What the relaxed density matrices get wrong

Example 1: the cation C₃HS⁺ (SMILES [CH+]=C=C=S), in 6-31G

The cation C₃HS⁺ (SMILES [CH+]=C=C=S, with its heavy atoms numbered from the left). Its nuclei are fixed at these points, in Å:
C1 0 0 2.47
C2 0 0 1.251
C3 0 0 −0.078
S 0 0 −1.587
H 0 0 3.53
We keep 18 electrons in 34 localized RHF/6-31G orbitals, and freeze 16 core electrons. Filled in Hartree–Fock: 1 = σ(C1–C2), 2 = πx(C1–C2), 3 = πy(C1–C2), 4 = σ(C1–H), 5 = σ(C2–C3), 6 = σ(C3–S), 7 = πx(C3–S), 8 = πy(C3–S), 9 = s(S). Empty: 10 = σ*(C1–C2), 11 = πx*(C1–C2), 12 = πy*(C1–C2), 13 = σ*(C1–H), 14 = σ*(C2–C3), 15 = σ*(C3–S), 16 = πx*(C3–S), 17 = πy*(C3–S). Outer (empty, and beyond the valence shells): 18–21 = s, px, py, pz on C1; 22–25 = s, px, py, pz on C2; 26–29 = s, px, py, pz on C3; 30–33 = s, px, py, pz on S; 34 = s on H.

H is the Hamiltonian in these orbitals, defined by its integrals rounded to doubles, and E₀ is its lowest singlet energy, in this finite basis and not the continuum. Energies are in millihartree, measured from the Hartree–Fock energy, rounded to −511.22231 hartree. Hartree–Fock means the solution that our iterations reach, which need not be the lowest. Bounds are proved, rounding errors included, and other numbers are only computed. The bounds are rounded outwards, and the windows between them come from the printed numbers. A solve can stop short of its optimum, usually by under 0.1 millihartree, so two solves of the same program can differ slightly.

A lower bound L comes from a semidefinite program that writes H − L as a sum of squares, plus terms that vanish at this electron number and spin. The P, Q and G conditions supply the squares O†O in which O is a sum of terms a_p a_q (P), of terms a†_p a†_q (Q), or of terms a†_p a_q and a constant (G). The T2′ condition supplies (C + u)†(C + u) + (C + v)(C + v)†, whose three-body parts cancel. Here C is a sum of cubic terms a†_p a_q a_r, and u and v are sums of single annihilators. The T1 condition supplies C†C + CC† with C a sum of terms a_p a_q a_r. For a singlet, T1 and T2′ each split by the spin of C, into a doublet and a quartet part. The quartet part of T2′ has no u or v, so it is plain T2. The dual program minimizes the energy over one- and two-electron density matrices that give the vanishing terms a zero mean and no allowed square a negative one. No real state need have these relaxed density matrices. A square's mean is a quadratic form in its coefficients, so each condition says that this form's matrix has no negative eigenvalue. To write it, we normal-order the terms with respect to Hartree–Fock, and count distinct products of spin-orbital operators as orthonormal.

An upper bound comes from a trial state, for which we try two or more choices of orbitals and starting point, suggested by a rough solve with the whole T2′ doublet, and keep the most promising. Apart from the bound, we compute the state's second-order perturbation correction, from a random sample of its terms if there are too many to sum. After the rough solve, each solve starts near the trial state's density matrices or from an earlier solution, so a relaxed value that hardly affects the lower bound can stay too close to the trial state's.

A selected-CI trial state of about 2 million determinants in localized orbitals gives E₀ ≤ −362.7, and second-order perturbation theory would lower its energy by 4.1. In the tables of lower bounds, each row adds its own conditions to P, Q and G. T2′ there means its doublet part. Some rows restrict the index triples pqr of C, but not u and v. Occupied means filled in Hartree–Fock, and outer orbitals are the empty ones beyond the valence shells. Before the bound comes the lowest eigenvalue of the added matrix at the relaxed density matrices of P, Q and G, in thousandths. A negative eigenvalue is a violation, and any above −0.05 is shown as 0.
conditions | T2′ triples | lowest eigenvalue | E₀ ≥ | window
(a) P, Q and G alone | 0 | – | −484.1 | 121.4
(b) T2 quartet | – | −19.7 | −447.1 | 84.4
(c) T2′ with a repeated index | 3400 | −14.7 | −472.8 | 110.1
(d) T2′ with no outer index | 4913 | −46.3 | −435.7 | 73.0
(e) T2′ in full | 39304 | −53.9 | −373.4 | 10.7

To see how each relaxation gets below the truth, we compare its density matrices with the trial state's, which are themselves only approximate. Write H as its Hartree–Fock energy plus the Fock operator and the repulsion, both normal-ordered with respect to Hartree–Fock. The class (pq|rs) holds the repulsion's terms that move one electron from q to p and another from s to r, and their adjoints, where f is a filled spin orbital and e an empty one. These are their means.
part of H | trial state | (a) | (b) | (c) | (d) | (e)
Fock operator | 416.8 | 620.8 | 598.3 | 605.0 | 558.6 | 464.6
(fe|fe), double excitations | −685.0 | −930.7 | −853.5 | −910.3 | −834.9 | −712.0
(fe|ef), exchange between a hole and a particle | 181.0 | 280.8 | 246.6 | 274.4 | 236.0 | 193.0
(ff|ee), attraction between a hole and a particle | −508.1 | −1402.8 | −1190.9 | −1257.4 | −899.9 | −580.6
(ff|ff), scattering of two holes | 136.1 | 507.4 | 405.3 | 440.2 | 284.2 | 156.3
(ee|ee), scattering of two particles | 146.4 | 528.5 | 426.1 | 458.2 | 299.9 | 168.1
(ff|fe), a hole making a particle–hole pair | −7.7 | −16.3 | −13.7 | −16.6 | −15.3 | −12.7
(ee|fe), a particle making a particle–hole pair | −42.3 | −71.8 | −65.2 | −66.2 | −64.2 | −49.5
total, before rounding | −362.7 | −484.0 | −447.2 | −472.6 | −435.6 | −372.9
A total can fall slightly below its proved lower bound, as the relaxed density matrices aren't fully converged.

The Fock operator charges for moving electrons. These are the changes in occupation from Hartree–Fock, in thousandths, for some of the orbitals.
orbital | trial state | (a) | (b) | (c) | (d) | (e)
1 σ(C1–C2) | −23 | −34 | −33 | −34 | −29 | −26
2 πx(C1–C2) | −88 | −140 | −133 | −137 | −126 | −101
4 σ(C1–H) | −28 | −43 | −42 | −42 | −34 | −31
5 σ(C2–C3) | −26 | −41 | −40 | −41 | −33 | −30
6 σ(C3–S) | −27 | −36 | −36 | −35 | −32 | −30
7 πx(C3–S) | −91 | −130 | −131 | −127 | −119 | −102
9 s(S) | −18 | −32 | −32 | −30 | −27 | −21
10 σ*(C1–C2) | 18 | 26 | 24 | 26 | 22 | 20
11 πx*(C1–C2) | 81 | 115 | 116 | 112 | 99 | 90
13 σ*(C1–H) | 20 | 30 | 27 | 28 | 23 | 22
14 σ*(C2–C3) | 22 | 36 | 32 | 35 | 28 | 25
15 σ*(C3–S) | 29 | 41 | 41 | 41 | 36 | 32
16 πx*(C3–S) | 87 | 130 | 132 | 129 | 114 | 101
18 outer s(C1) | 2.9 | 5.0 | 4.7 | 5.0 | 6.1 | 3.4
19 outer px(C1) | 3.6 | 5.6 | 5.2 | 5.5 | 6.4 | 4.1
30 outer s(S) | 5 | 12 | 11 | 11 | 12 | 6
31 outer px(S) | 4.5 | 8.7 | 7.5 | 8.3 | 8.5 | 5.1
34 outer s(H) | 2.1 | 3.3 | 3.3 | 3.2 | 4.0 | 2.4

Next we sort the amplitudes ⟨a†_a↑ a†_b↓ a_j↓ a_i↑⟩ of the double excitations by their size in the trial state. The entries are the sums of their squares, in thousandths.
size (leaving out those under 0.0003) | number | trial state | (a) | (b) | (c) | (d) | (e)
over 0.03 | 34 | 116 | 176 | 157 | 163 | 135 | 122
0.01 to 0.03 | 129 | 34.1 | 90.2 | 69.9 | 84.2 | 51.1 | 38.1
0.003 to 0.01 | 766 | 23.1 | 84.0 | 54.9 | 73.0 | 57.3 | 26.6
0.001 to 0.003 | 1668 | 5.33 | 36.1 | 21.0 | 34.4 | 24.4 | 6.72
0.0003 to 0.001 | 2475 | 0.89 | 9.5 | 5.2 | 8.7 | 7.3 | 1.3

Last, in each class, some of the single means that P, Q and G get most wrong. Each is of a†_p↑ a†_r↓ a_s↓ a_q↑, normal-ordered and in thousandths, and comes after its coefficient (pq|rs) in H.

Double excitations:
p,q,r,s | (pq|rs) | trial state | (a) | (b) | (c) | (d) | (e)
1,13,1,14: σ(C1–C2), σ*(C1–H), σ(C1–C2), σ*(C2–C3) | 6 | −1.7 | −21.6 | −9.5 | −13.8 | −3.3 | −2.0
1,16,4,11: σ(C1–C2), πx*(C3–S), σ(C1–H), πx*(C1–C2) | −7 | 4.7 | 25.4 | 16.6 | 22.1 | 7.9 | 5.5
2,16,2,16: πx(C1–C2), πx*(C3–S), πx(C1–C2), πx*(C3–S) | 45 | −32.1 | −62.6 | −54.9 | −48.3 | −47.4 | −35.6
2,16,3,17: πx(C1–C2), πx*(C3–S), πy(C1–C2), πy*(C3–S) | 37 | −26.1 | −61.6 | −53.2 | −64.2 | −38.9 | −29.9
4,11,4,11: σ(C1–H), πx*(C1–C2), σ(C1–H), πx*(C1–C2) | 41 | −20.2 | −46.8 | −37.6 | −32.3 | −28.8 | −21.3
5,12,5,12: σ(C2–C3), πy*(C1–C2), σ(C2–C3), πy*(C1–C2) | 24 | −8.7 | −31.7 | −23.7 | −20.8 | −13.5 | −9.7
5,17,6,17: σ(C2–C3), πy*(C3–S), σ(C3–S), πy*(C3–S) | 18 | −9.7 | −33.2 | −19.7 | −19.5 | −12.4 | −10.1
9,15,9,15: s(S), σ*(C3–S), s(S), σ*(C3–S) | 56 | −26.6 | −45.5 | −38.3 | −39.2 | −33.6 | −27.7

Exchange between a hole and a particle:
p,q,r,s | (pq|rs) | trial state | (a) | (b) | (c) | (d) | (e)
2,16,16,2: πx(C1–C2), πx*(C3–S), πx*(C3–S), πx(C1–C2) | 45 | 5.3 | 16.4 | 11.8 | 15.2 | 10.1 | 7.8
2,16,17,3: πx(C1–C2), πx*(C3–S), πy*(C3–S), πy(C1–C2) | 37 | 5.4 | 19.5 | 10.5 | 15.8 | 10.0 | 7.1
3,17,11,7: πy(C1–C2), πy*(C3–S), πx*(C1–C2), πx(C3–S) | 10 | 3.1 | 9.3 | 5.4 | 8.1 | 4.7 | 3.5
7,11,12,8: πx(C3–S), πx*(C1–C2), πy*(C1–C2), πy(C3–S) | 11 | 4.1 | 10.4 | 5.3 | 11.4 | 5.1 | 4.6

Attraction between a hole and a particle:
p,q,r,s | (pq|rs) | trial state | (a) | (b) | (c) | (d) | (e)
2,2,11,11: πx(C1–C2), πx(C1–C2), πx*(C1–C2), πx*(C1–C2) | 458 | −20.3 | −35.8 | −34.6 | −32.3 | −26.8 | −23.0
3,3,16,16: πy(C1–C2), πy(C1–C2), πx*(C3–S), πx*(C3–S) | 279 | −3.0 | −18.1 | −14.9 | −14.9 | −6.3 | −3.6
7,7,12,12: πx(C3–S), πx(C3–S), πy*(C1–C2), πy*(C1–C2) | 192 | −2.7 | −17.0 | −9.7 | −12.4 | −5.1 | −3.5
7,7,16,16: πx(C3–S), πx(C3–S), πx*(C3–S), πx*(C3–S) | 394 | −20.7 | −36.6 | −36.3 | −33.1 | −27.2 | −23.8

Scattering of two holes:
p,q,r,s | (pq|rs) | trial state | (a) | (b) | (c) | (d) | (e)
2,2,7,7: πx(C1–C2), πx(C1–C2), πx(C3–S), πx(C3–S) | 218 | 3.8 | 21.6 | 17.8 | 18.6 | 10.7 | 5.4
2,2,8,8: πx(C1–C2), πx(C1–C2), πy(C3–S), πy(C3–S) | 213 | 2.8 | 17.9 | 17.0 | 17.4 | 9.0 | 4.2
7,7,7,7: πx(C3–S), πx(C3–S), πx(C3–S), πx(C3–S) | 415 | 21.2 | 32.9 | 30.8 | 32.0 | 27.0 | 23.3

Scattering of two particles:
p,q,r,s | (pq|rs) | trial state | (a) | (b) | (c) | (d) | (e)
12,12,12,12: πy*(C1–C2), πy*(C1–C2), πy*(C1–C2), πy*(C1–C2) | 510 | 19.1 | 33.7 | 28.2 | 30.1 | 23.7 | 20.8
12,12,17,17: πy*(C1–C2), πy*(C1–C2), πy*(C3–S), πy*(C3–S) | 253 | 4.0 | 17.6 | 15.2 | 15.7 | 7.3 | 5.3
17,17,17,17: πy*(C3–S), πy*(C3–S), πy*(C3–S), πy*(C3–S) | 458 | 19.1 | 33.9 | 30.6 | 30.5 | 24.5 | 20.6

A hole making a particle–hole pair:
p,q,r,s | (pq|rs) | trial state | (a) | (b) | (c) | (d) | (e)
2,2,2,16: πx(C1–C2), πx(C1–C2), πx(C1–C2), πx*(C3–S) | −55 | 0.3 | 5.6 | 4.7 | 5.1 | 2.7 | 1.2
2,7,17,3: πx(C1–C2), πx(C3–S), πy*(C3–S), πy(C1–C2) | 18 | 0.0 | 4.4 | 1.3 | 1.6 | 1.6 | −0.1

A particle making a particle–hole pair:
p,q,r,s | (pq|rs) | trial state | (a) | (b) | (c) | (d) | (e)
2,16,16,11: πx(C1–C2), πx*(C3–S), πx*(C3–S), πx*(C1–C2) | −15 | −0.6 | −4.6 | −2.4 | −2.8 | −1.6 | −1.0
2,16,17,12: πx(C1–C2), πx*(C3–S), πy*(C3–S), πy*(C1–C2) | −12 | −0.6 | −4.7 | −3.4 | −3.6 | −1.7 | −1.0
3,17,17,17: πy(C1–C2), πy*(C3–S), πy*(C3–S), πy*(C3–S) | 56 | −0.8 | −5.0 | −4.8 | −4.3 | −2.0 | −1.8
7,16,12,12: πx(C3–S), πx*(C3–S), πy*(C1–C2), πy*(C1–C2) | 51 | −0.2 | −3.7 | −1.6 | −2.2 | −0.8 | −0.4

With P, Q and G alone, 15 of the 28 errors here that have a nonzero coefficient lower the energy. Over whole classes, that relaxation's errors are 204.0 in the Fock operator, −245.7 in the double excitations, 99.8 in the exchange, −894.7 + 371.3 + 382.1 = −141.3 in the attraction and scattering together, and −8.6 − 29.5 = −38.1 in the last two classes.

Example 2: cis-hex-3-ene-1,5-diyne with its C5–C6 bond stretched to 2.25 Å, in the valence orbitals of 6-31G

The definitions and methods carry over from above, with every symbol now referring to this example.

cis-hex-3-ene-1,5-diyne (C₆H₄, SMILES C#C/C=C\C#C, with its heavy atoms numbered from the left), with its C5–C6 bond stretched from 1.20 to 2.25 Å. Its nuclei are fixed at these points, in Å:
C1 −1.035 −2.18 0
C2 −0.009 −1.555 0
C3 1.206 −0.848 0
C4 1.286 0.491 0
C5 0.163 1.337 0
C6 −1.608 2.725 0
H7 −1.935 −2.719 0
H8 2.106 −1.451 0
H9 2.25 0.984 0
H10 −2.438 3.367 0
We keep 28 electrons in 28 localized RHF/6-31G valence orbitals, freeze 12 core electrons and leave out everything beyond the span of the intrinsic atomic orbitals (built on a minimal ANO-RCC basis). Filled in Hartree–Fock: 1 = σ(C1–C2), 2 = πz(C1–C2), 3 = π(C1–C2), 4 = σ(C1–H7), 5 = σ(C2–C3), 6 = σ(C3–C4), 7 = πz(C3–C4), 8 = σ(C3–H8), 9 = σ(C4–C5), 10 = σ(C4–H9), 11 = σ(C5–C6), 12 = π(C5–C6), 13 = πz(C5–C6), 14 = σ(C6–H10). Empty: 15 = σ*(C1–C2), 16 = πz*(C1–C2), 17 = π*(C1–C2), 18 = σ*(C1–H7), 19 = σ*(C2–C3), 20 = σ*(C3–C4), 21 = πz*(C3–C4), 22 = σ*(C3–H8), 23 = σ*(C4–C5), 24 = σ*(C4–H9), 25 = σ*(C5–C6), 26 = π*(C5–C6), 27 = πz*(C5–C6), 28 = σ*(C6–H10).

Energies are in millihartree, measured from the Hartree–Fock energy, rounded to −228.73527 hartree.

A selected-CI trial state of about 2 million determinants in localized orbitals gives E₀ ≤ −638.1, and second-order perturbation theory would lower its energy by 12.1. Occupied means filled in Hartree–Fock.
conditions | T2′ triples | lowest eigenvalue | E₀ ≥ | window
(a) P, Q and G alone | 0 | – | −833.3 | 195.2
(b) T2 quartet | – | −41.2 | −771.5 | 133.4
(c) T2′ with p empty and q and r occupied, or the reverse | 5488 | −60.5 | −788.6 | 150.5
(d) T2′ with p occupied | 10976 | −100.5 | −741.5 | 103.4
(e) T2′ in full | 21952 | −131.8 | −666.6 | 28.5

part of H | trial state | (a) | (b) | (c) | (d) | (e)
Fock operator | 876.9 | 1121.7 | 1103.0 | 1158.4 | 1082.0 | 970.6
(fe|fe), double excitations | −986.6 | −1339.5 | −1217.8 | −1139.7 | −1119.1 | −1047.1
(fe|ef), exchange between a hole and a particle | 366.6 | 533.1 | 480.9 | 512.6 | 463.1 | 401.8
(ff|ee), attraction between a hole and a particle | −2182.4 | −3395.2 | −3094.4 | −3303.0 | −2809.1 | −2367.8
(ff|ff), scattering of two holes | 650.5 | 1162.5 | 1011.7 | 1091.2 | 869.0 | 706.2
(ee|ee), scattering of two particles | 695.6 | 1209.8 | 1060.0 | 1150.1 | 929.4 | 751.6
(ff|fe), a hole making a particle–hole pair | −12.6 | −27.2 | −27.9 | −78.4 | −25.1 | −18.3
(ee|fe), a particle making a particle–hole pair | −46.1 | −98.4 | −86.9 | −179.7 | −131.7 | −62.5
total, before rounding | −638.2 | −833.3 | −771.5 | −788.6 | −741.4 | −665.5

These are the changes in occupation from Hartree–Fock, in thousandths.
orbital | trial state | (a) | (b) | (c) | (d) | (e)
1 σ(C1–C2) | −15 | −24 | −23 | −22 | −21 | −18
2 πz(C1–C2) | −64 | −115 | −109 | −116 | −104 | −80
3 π(C1–C2) | −63 | −109 | −101 | −97 | −96 | −74
4 σ(C1–H7) | −19 | −31 | −30 | −31 | −29 | −22
5 σ(C2–C3) | −19 | −37 | −36 | −35 | −35 | −24
6 σ(C3–C4) | −19 | −37 | −36 | −36 | −36 | −25
7 πz(C3–C4) | −87 | −136 | −137 | −152 | −135 | −112
8 σ(C3–H8) | −21 | −39 | −39 | −37 | −37 | −26
9 σ(C4–C5) | −26 | −48 | −47 | −48 | −47 | −35
10 σ(C4–H9) | −22 | −41 | −41 | −40 | −39 | −28
11 σ(C5–C6) | −264 | −203 | −236 | −225 | −238 | −274
12 π(C5–C6) | −587 | −624 | −627 | −694 | −674 | −606
13 πz(C5–C6) | −609 | −659 | −661 | −789 | −701 | −636
14 σ(C6–H10) | −25 | −45 | −40 | −44 | −41 | −30
15 σ*(C1–C2) | 15 | 23 | 21 | 21 | 19 | 18
16 πz*(C1–C2) | 81 | 126 | 128 | 138 | 118 | 100
17 π*(C1–C2) | 63 | 90 | 90 | 91 | 78 | 73
18 σ*(C1–H7) | 18 | 31 | 26 | 28 | 23 | 21
19 σ*(C2–C3) | 19 | 37 | 34 | 34 | 28 | 24
20 σ*(C3–C4) | 21 | 36 | 33 | 34 | 28 | 26
21 πz*(C3–C4) | 194 | 245 | 255 | 292 | 266 | 220
22 σ*(C3–H8) | 21 | 37 | 34 | 34 | 29 | 25
23 σ*(C4–C5) | 24 | 54 | 48 | 55 | 46 | 32
24 σ*(C4–H9) | 27 | 44 | 41 | 42 | 36 | 32
25 σ*(C5–C6) | 257 | 474 | 425 | 535 | 492 | 331
26 π*(C5–C6) | 573 | 464 | 517 | 504 | 527 | 563
27 πz*(C5–C6) | 484 | 387 | 428 | 449 | 446 | 465
28 σ*(C6–H10) | 43 | 101 | 85 | 108 | 95 | 59

Next we sort the amplitudes ⟨a†_a↑ a†_b↓ a_j↓ a_i↑⟩ of the double excitations by their size in the trial state.
size (leaving out those under 0.0003) | number | trial state | (a) | (b) | (c) | (d) | (e)
over 0.03 | 64 | 572 | 529 | 525 | 439 | 465 | 548
0.01 to 0.03 | 184 | 50.3 | 130 | 103 | 74.1 | 76.5 | 63.5
0.003 to 0.01 | 507 | 14.8 | 81.2 | 49.5 | 36.2 | 37.1 | 21.7
0.001 to 0.003 | 1160 | 3.70 | 51.8 | 26.5 | 13.1 | 12.7 | 7.07
0.0003 to 0.001 | 2100 | 0.71 | 24 | 12 | 5.0 | 5.2 | 2.0

Last, in each class, some of the single means that P, Q and G get most wrong.

Double excitations:
p,q,r,s | (pq|rs) | trial state | (a) | (b) | (c) | (d) | (e)
11,23,11,25: σ(C5–C6), σ*(C4–C5), σ(C5–C6), σ*(C5–C6) | 2 | 17.3 | −16.2 | −0.7 | 4.9 | −1.0 | 16.2
11,25,12,26: σ(C5–C6), σ*(C5–C6), π(C5–C6), π*(C5–C6) | 128 | −95.5 | −135.5 | −120.1 | −107.2 | −105.6 | −101.2
11,25,13,27: σ(C5–C6), σ*(C5–C6), πz(C5–C6), πz*(C5–C6) | 114 | −85.7 | −118.6 | −103.2 | −78.6 | −88.5 | −89.5
12,26,12,26: π(C5–C6), π*(C5–C6), π(C5–C6), π*(C5–C6) | 167 | −329.1 | −258.2 | −273.8 | −268.6 | −273.2 | −307.7
13,27,13,27: πz(C5–C6), πz*(C5–C6), πz(C5–C6), πz*(C5–C6) | 132 | −258.6 | −176.7 | −205.2 | −159.6 | −190.6 | −236.2
14,26,14,26: σ(C6–H10), π*(C5–C6), σ(C6–H10), π*(C5–C6) | 37 | −7.1 | −48.0 | −28.2 | −32.3 | −27.6 | −10.3
14,27,14,27: σ(C6–H10), πz*(C5–C6), σ(C6–H10), πz*(C5–C6) | 28 | −5.6 | −40.2 | −23.5 | −21.6 | −21.0 | −8.0

Exchange between a hole and a particle:
p,q,r,s | (pq|rs) | trial state | (a) | (b) | (c) | (d) | (e)
11,25,26,12: σ(C5–C6), σ*(C5–C6), π*(C5–C6), π(C5–C6) | 128 | −28.5 | 5.5 | −10.2 | −11.2 | −16.8 | −24.4
11,25,27,13: σ(C5–C6), σ*(C5–C6), πz*(C5–C6), πz(C5–C6) | 114 | −26.7 | 3.9 | −9.6 | −22.9 | −18.7 | −22.7
13,25,25,13: πz(C5–C6), σ*(C5–C6), σ*(C5–C6), πz(C5–C6) | 23 | 6.4 | −18.5 | −9.9 | −19.2 | −4.6 | 4.2

Attraction between a hole and a particle:
p,q,r,s | (pq|rs) | trial state | (a) | (b) | (c) | (d) | (e)
12,12,26,26: π(C5–C6), π(C5–C6), π*(C5–C6), π*(C5–C6) | 392 | −248.3 | −199.3 | −224.6 | −219.5 | −230.0 | −240.6
13,13,25,25: πz(C5–C6), πz(C5–C6), σ*(C5–C6), σ*(C5–C6) | 393 | −45.6 | −87.6 | −76.3 | −85.0 | −100.1 | −63.5
13,13,26,26: πz(C5–C6), πz(C5–C6), π*(C5–C6), π*(C5–C6) | 344 | −83.6 | −42.0 | −61.2 | −50.6 | −44.5 | −76.8
13,13,27,27: πz(C5–C6), πz(C5–C6), πz*(C5–C6), πz*(C5–C6) | 351 | −202.7 | −155.8 | −178.7 | −178.3 | −180.5 | −192.3

Scattering of two holes:
p,q,r,s | (pq|rs) | trial state | (a) | (b) | (c) | (d) | (e)
12,12,12,12: π(C5–C6), π(C5–C6), π(C5–C6), π(C5–C6) | 371 | 191.9 | 121.0 | 154.7 | 159.0 | 196.8 | 185.7
12,12,13,13: π(C5–C6), π(C5–C6), πz(C5–C6), πz(C5–C6) | 329 | 125.8 | 98.7 | 106.2 | 116.7 | 120.8 | 127.0
13,13,13,13: πz(C5–C6), πz(C5–C6), πz(C5–C6), πz(C5–C6) | 345 | 189.8 | 123.5 | 172.2 | 145.9 | 191.5 | 189.3

Scattering of two particles:
p,q,r,s | (pq|rs) | trial state | (a) | (b) | (c) | (d) | (e)
26,26,26,26: π*(C5–C6), π*(C5–C6), π*(C5–C6), π*(C5–C6) | 431 | 183.2 | 145.1 | 152.2 | 167.7 | 159.6 | 167.9
26,26,27,27: π*(C5–C6), π*(C5–C6), πz*(C5–C6), πz*(C5–C6) | 386 | 98.8 | 74.1 | 79.4 | 80.4 | 70.9 | 89.3
27,27,27,27: πz*(C5–C6), πz*(C5–C6), πz*(C5–C6), πz*(C5–C6) | 416 | 120.8 | 82.9 | 95.3 | 88.2 | 91.2 | 106.7

A hole making a particle–hole pair:
p,q,r,s | (pq|rs) | trial state | (a) | (b) | (c) | (d) | (e)
7,13,12,26: πz(C3–C4), πz(C5–C6), π(C5–C6), π*(C5–C6) | 29 | −3.0 | −22.8 | −16.3 | −16.5 | −7.2 | −4.8
12,13,13,26: π(C5–C6), πz(C5–C6), πz(C5–C6), π*(C5–C6) | −3 | 25.5 | 41.1 | 30.8 | 43.0 | 43.2 | 30.5

A particle making a particle–hole pair:
p,q,r,s | (pq|rs) | trial state | (a) | (b) | (c) | (d) | (e)
13,16,25,25: πz(C5–C6), πz*(C1–C2), σ*(C5–C6), σ*(C5–C6) | −29 | −0.1 | 17.7 | 13.2 | 15.7 | 10.2 | 1.8
13,21,25,25: πz(C5–C6), πz*(C3–C4), σ*(C5–C6), σ*(C5–C6) | 69 | −2.7 | −27.1 | −19.3 | −30.5 | −23.7 | −6.1

With P, Q and G alone, 17 of the 24 errors here that have a nonzero coefficient lower the energy. Over whole classes, that relaxation's errors are 244.8 in the Fock operator, −352.9 in the double excitations, 166.5 in the exchange, −1212.8 + 512.0 + 514.2 = −186.6 in the attraction and scattering together, and −14.6 − 52.3 = −66.9 in the last two classes.